Two-electron density-matrix bounds for sextet FeS⁺, (13e, 10o)

The bond length is set to 2.03 Å. H is the Coulomb Hamiltonian of 13 electrons in the 10 natural orbitals of a ⁶A₁ CASSCF/def2-SVP solution, with 14 inner orbitals (8 a₁, 3 b₁, 3 b₂) kept full. This finite model is defined by its integrals in double precision, and its lower bounds say nothing about the continuum.

Orbitals (C2v labels; main atomic weights):
1 (a₁): S 3sσ
2 (a₁): σ; S 3p 76%, Fe 3d 14%
3 (b₁), 4 (b₂): π; Fe 3d 52%, S 3p 47%
5 (b₁), 6 (b₂): π*; S 3p 51%, Fe 3d 48%
7 (a₁): σ on Fe; Fe 3d 82%, S 3p 9%
8 (a₁), 9 (a₂): Fe 3dδ
10 (a₁): σ*; Fe 4s 64%, S 3p 13%, non-valence 19%

The determinant Φ with occupations |2222111110⟩ and unpaired spins up lies at −1659.3009 hartree. E is H's lowest sextet eigenvalue, in millihartree (mEh) from there, and −E will be called the correlation energy. How closely does each positivity condition bound E, and what does it forbid?

Energy bounds are rounded outwards (lower ones down, upper ones up). The gaps and percentages that follow come from the printed numbers, and are rounded down where marked ≥.

⟨H⟩ is linear in the one- and two-electron density matrices (the moments), so its minimum under conditions that every state obeys is a lower bound, here certified in interval arithmetic. The minimizing moments are called the optimum. With annihilators a, occupations n = a†a and their total N, ⟨B†B⟩ ≥ 0 for any linear combination B of monomials aa (D), a†a† (Q) or a†a (G). For aaa (T1) or a†aa (T2), the three-electron terms cancel in ⟨B†B + BB†⟩ ≥ 0. T2′ is ⟨B†B + CC†⟩ ≥ 0, where C is of type a†aa and B adds single annihilators to it. The moments are averaged over the sextet (Ψ's below, too), and obey the sum rules ⟨S²⟩ = 35/4 and ⟨X(N − 13)⟩ = 0 for X = 1 or a†a. So the 13 electrons form 20 singlet and 58 triplet pairs, and the 7 holes 7/2 and 35/2. The 755 distinct moments fill blocks of these sizes.
operators | A₁ | A₂ | B₁ | B₂
D, Q, spin 0 | 22 | 9 | 12 | 12
D, Q, spin 1 | 12 | 9 | 12 | 12
G, spin 0 | 34 | 18 | 24 | 24
G, spin 1 | 34 | 18 | 24 | 24
T1, spin 1/2 | 93 | 73 | 82 | 82
T1, spin 3/2 | 24 | 32 | 32 | 32
T2, spin 1/2 | 284 | 220 | 248 | 248
T2, spin 3/2 | 117 | 105 | 114 | 114

H couples Φ by V = 169 mEh to a function with occupations |2211221110⟩ that lies Δ = 237 above it, so those two alone reach about Δ/2 − √(V² + Δ²/4) = −88. Full CI (522 ⁶A₁ functions) gives a state Ψ with the leading weights |2222111110⟩ 0.807, |2211221110⟩ 0.119, |2112212110⟩ 0.012, |2121122110⟩ 0.012, |2122111111⟩ 0.010, |2111222110⟩ 0.0068 and occupations 1.998, 1.924, 1.845, 1.845, 1.153, 1.153, 1.032, 1.001, 1.001, 0.046. Another sextet lies only about 40 mEh higher, so an optimum may resemble a mixture of states more than Ψ. Ψ proves E ≤ −124.16 and is numerically exact, so a lower bound's gap to that is its own slack. Among cheaper upper bounds, CISD (119 functions) gives −113.1, CISDT (349 functions) gives −120.5 and CISDTQ (502 functions) gives −124.14, with excitations counted by orbital occupations.

In the ladder, Pauli caps each spin orbital at one electron. An eigenvalue is the least value of a condition's mean square over B with coefficients of norm 1, and the last column has those below −10⁻⁵ of the next two conditions, at each optimum.
conditions | E ≥ | gap | gap over −E | seconds | eigenvalues
D | −16943 | 16818.84 | 13546% | 0.3 | Q −5.5, G −36
D+Pauli | −13839 | 13714.84 | 11046% | 0.3 | Q −1.0, G −10
DQ | −2353 | 2228.84 | 1795% | 0.4 | G −2.3, T1 −0.50
DG | −270.1 | 145.94 | 118% | 0.5 | Q −0.32, T1 −0.31
DQG | −159.2 | 35.04 | 28% | 0.6 | T1 −0.023, T2 −0.045
DQG+T1 | −153.9 | 29.74 | 24% | 1.3 | T2 −0.039, T2′ −0.040
DQG+T2 | −137.72 | 13.56 | 11% | 7.8 | T1 −0.0039, T2′ −0.011
DQG+T1+T2 | −137.43 | 13.27 | 11% | 11 | T2′ −0.0095
DQG+T1+T2′ | −133.73 | 9.57 | 7.7% | 10 | –

D alone lets orbital 1 [S 3sσ] hold 5.34 electrons, and Pauli closes 18% of the D gap.

The D+Pauli optimum violates Q, for example on orbital 8 [Fe 3dδ]. For B = a†₈↑a†₈↓, B†B = (1−n₈↑)(1−n₈↓) = 1 − n₈↑ − n₈↓ + n₈↑n₈↓ has the rounded mean 0.000 in Ψ, but −0.886 in that optimum. In all, Q closes 84% of the D+Pauli gap. Imposing this inequality alone gives E ≥ −13824, or 0.1% of the gain from Q.

The DQ optimum violates G, for example on orbitals 3, 4 [π] and 8, 9 [Fe 3dδ]. Take B₁ = a†₄↑a₉↑ and B₂ = a†₃↑a₈↑.
rounded mean of | Ψ | DQ
B₁†B₁ = (1−n₄↑)n₉↑ = n₉↑ − n₄↑n₉↑ | 0.026 | 0.019
B₂†B₂ = (1−n₃↑)n₈↑ = n₈↑ − n₃↑n₈↑ | 0.026 | 0.019
B₁†B₂ = a†₉↑a₄↑a†₃↑a₈↑ = −a†₃↑a†₉↑a₈↑a₄↑ | 0.000 | −0.278
In the last column the cross term's size exceeds the Cauchy–Schwarz limit √(0.019×0.019) = 0.019. For B = B₁ + B₂, ⟨B†B⟩ = 0.019 + 0.019 − 2×0.278 = −0.518, against 0.052 in Ψ. In all, G closes 98% of the DQ gap. Imposing this 2×2 block alone gains next to nothing. All of G on these 4 orbitals gives E ≥ −2332, or 1.0% of the gain from G.

The DG optimum violates Q, for example on orbitals 3 [π] and 5 [π*]. Take B₁ = a†₅↑a†₅↓ and B₂ = a†₃↑a†₃↓.
rounded mean of | Ψ | DG
B₁†B₁ = (1−n₅↑)(1−n₅↓) = 1 − n₅↑ − n₅↓ + n₅↑n₅↓ | 0.000 | 0.127
B₂†B₂ = (1−n₃↑)(1−n₃↓) = 1 − n₃↑ − n₃↓ + n₃↑n₃↓ | 0.000 | 0.039
B₁†B₂ = a₅↓a₅↑a†₃↑a†₃↓ = a†₃↑a†₃↓a₅↓a₅↑ | 0.000 | −0.244
In the last column the cross term's size exceeds the Cauchy–Schwarz limit √(0.127×0.039) = 0.070. For B = B₁ + B₂, ⟨B†B⟩ = 0.127 + 0.039 − 2×0.244 = −0.322, against 0.000 in Ψ. In all, Q closes 76% of the DG gap. Imposing this 2×2 block alone gives E ≥ −268.0, or 1.9% of the gain from Q. All of Q on these 2 orbitals gives E ≥ −260.6, or 8.6% of that gain.

The DQG optimum violates T1, for example on orbitals 2 [σ], 3 [π] and 10 [σ*]. Take B₁ = a₁₀↓a₃↑a₂↑ and B₂ = a₁₀↑a₃↓a₂↑ (braces are anticommutators).
rounded mean of | Ψ | DQG
{B₁†, B₁} = n₂↑n₃↑n₁₀↓ + (1−n₂↑)(1−n₃↑)(1−n₁₀↓) = 1 − n₂↑ − n₃↑ − n₁₀↓ + n₂↑n₃↑ + n₂↑n₁₀↓ + n₃↑n₁₀↓ | 0.015 | 0.008
{B₂†, B₂} = n₂↑n₃↓n₁₀↑ + (1−n₂↑)(1−n₃↓)(1−n₁₀↑) | 0.010 | −0.001
{B₁†, B₂} = [n₂↑ + (1−n₂↑)]a†₃↑a†₁₀↓a₁₀↑a₃↓ = a†₃↑a†₁₀↓a₁₀↑a₃↓ | 0.001 | 0.013
The last column's −0.001 for B₂ is already impossible, and the cross term makes it worse. For B = B₁ − B₂, ⟨B†B + BB†⟩ = 0.008 − 0.001 − 2×0.013 = −0.019, against 0.023 in Ψ. In all, T1 closes 15% of the DQG gap. Imposing this 2×2 block alone gains next to nothing. All of T1 on these 3 orbitals gains next to nothing.

The DQG optimum violates T2, for example on orbitals 2 [σ], 5 [π*] and 10 [σ*]. Take B₁ = a†₅↓a₁₀↑a₂↓ and B₂ = a†₅↑a₁₀↑a₂↑.
rounded mean of | Ψ | DQG
{B₁†, B₁} = n₂↓(1−n₅↓)n₁₀↑ + (1−n₂↓)n₅↓(1−n₁₀↑) = n₅↓ − n₂↓n₅↓ + n₂↓n₁₀↑ − n₅↓n₁₀↑ | 0.021 | 0.006
{B₂†, B₂} = n₂↑(1−n₅↑)n₁₀↑ + (1−n₂↑)n₅↑(1−n₁₀↑) | 0.017 | 0.000
{B₁†, B₂} = −[n₁₀↑ + (1−n₁₀↑)]a†₂↓a†₅↑a₅↓a₂↑ = −a†₂↓a†₅↑a₅↓a₂↑ | −0.004 | −0.011
In the last column B₂ has a mean square of about zero, which by Cauchy–Schwarz leaves no room for such a cross term. For B = B₁ + B₂, ⟨B†B + BB†⟩ = 0.006 + 0.000 − 2×0.011 = −0.016, against 0.030 in Ψ. In all, T2 closes 61% of the DQG gap. Imposing this 2×2 block alone gains next to nothing. All of T2 on these 3 orbitals gains next to nothing.

The DQG+T1 optimum violates T2, for example on orbitals 7 [σ on Fe] and 8, 9 [Fe 3dδ]. Take B₁ = a†₇↓a₉↓a₈↑, B₂ = a†₇↓a₉↑a₈↓ and B₃ = a†₇↑a₉↑a₈↑.
rounded mean of | Ψ | DQG+T1
{B₁†, B₁} = (1−n₇↓)n₈↑n₉↓ + n₇↓(1−n₈↑)(1−n₉↓) = n₇↓ − n₇↓n₈↑ − n₇↓n₉↓ + n₈↑n₉↓ | 0.1670 | 0.1610
{B₂†, B₂} = (1−n₇↓)n₈↓n₉↑ + n₇↓(1−n₈↓)(1−n₉↑) | 0.1670 | 0.1610
{B₃†, B₃} = (1−n₇↑)n₈↑n₉↑ + n₇↑(1−n₈↑)(1−n₉↑) | 0.1736 | 0.1298
{B₁†, B₂} = [(1−n₇↓) + n₇↓]a†₈↑a†₉↓a₉↑a₈↓ = a†₈↑a†₉↓a₉↑a₈↓ | 0.1664 | 0.1010
{B₁†, B₃} = −[n₈↑ + (1−n₈↑)]a†₇↑a†₉↓a₉↑a₇↓ = −a†₇↑a†₉↓a₉↑a₇↓ | −0.1598 | −0.1322
{B₂†, B₃} = −[n₉↑ + (1−n₉↑)]a†₇↑a†₈↓a₈↑a₇↓ = −a†₇↑a†₈↓a₈↑a₇↓ | −0.1598 | −0.1322
For B = B₁ + B₂ + 2B₃, the last column gives ⟨B†B + BB†⟩ = 0.1610 + 0.1610 + 4×0.1298 + 2×0.1010 − 4×0.1322 − 4×0.1322 = −0.0144, against 0.0828 in Ψ. In all, T2 closes 55% of the DQG+T1 gap. Imposing this 3×3 block alone gains next to nothing. All of T2 on these 3 orbitals gains next to nothing.

T2′ closes 28% of the DQG+T1+T2 gap. Its eigenvalue −0.0095 at that optimum belongs to B = 0.79 a₁₀↑ − 0.20 a₇↑ + 0.18 a†₂↓a₇↓a₇↑ + 0.13 a₂↑ + 0.10 a†₁₀↓a₇↓a₇↑ + …

The optima's moments, here and above, are uncertified. In this selection, n with no arrow counts both spins, and S is an orbital's spin.
rounded mean of | Ψ | DQG+T1+T2′ | DQG+T1 | DQG | DQ
n₁ | 1.998 | 1.998 | 1.998 | 1.998 | 1.893
n₂ | 1.924 | 1.900 | 1.902 | 1.892 | 1.276
n₃, n₄ | 1.845 | 1.769 | 1.715 | 1.723 | 1.408
n₅, n₆ | 1.153 | 1.117 | 1.093 | 1.085 | 1.336
n₇ | 1.032 | 1.067 | 1.086 | 1.096 | 1.194
n₈, n₉ | 1.001 | 1.097 | 1.148 | 1.147 | 1.000
n₁₀ | 0.046 | 0.068 | 0.101 | 0.104 | 1.149
a†₁₀↑a†₁₀↓a₂↓a₂↑ | −0.073 | −0.082 | −0.097 | −0.117 | −0.034
a†₁₀↑a†₁₀↓a₁↓a₁↑ | −0.015 | −0.015 | −0.020 | −0.018 | −0.001
a†₁₀↑a†₁₀↓a₃↓a₃↑ | −0.008 | −0.012 | −0.025 | −0.024 | 0.002
S₈·S₉ | 0.250 | 0.187 | 0.152 | 0.152 | 0.000
S₇·S₈ | 0.240 | 0.211 | 0.198 | 0.196 | −0.021

So −133.73 ≤ E ≤ −124.16. CISD provably holds at least 113.1/159.2 ≥ 71.0% of the correlation energy by DQG, and 113.1/133.73 ≥ 84.5% by DQG+T1+T2′.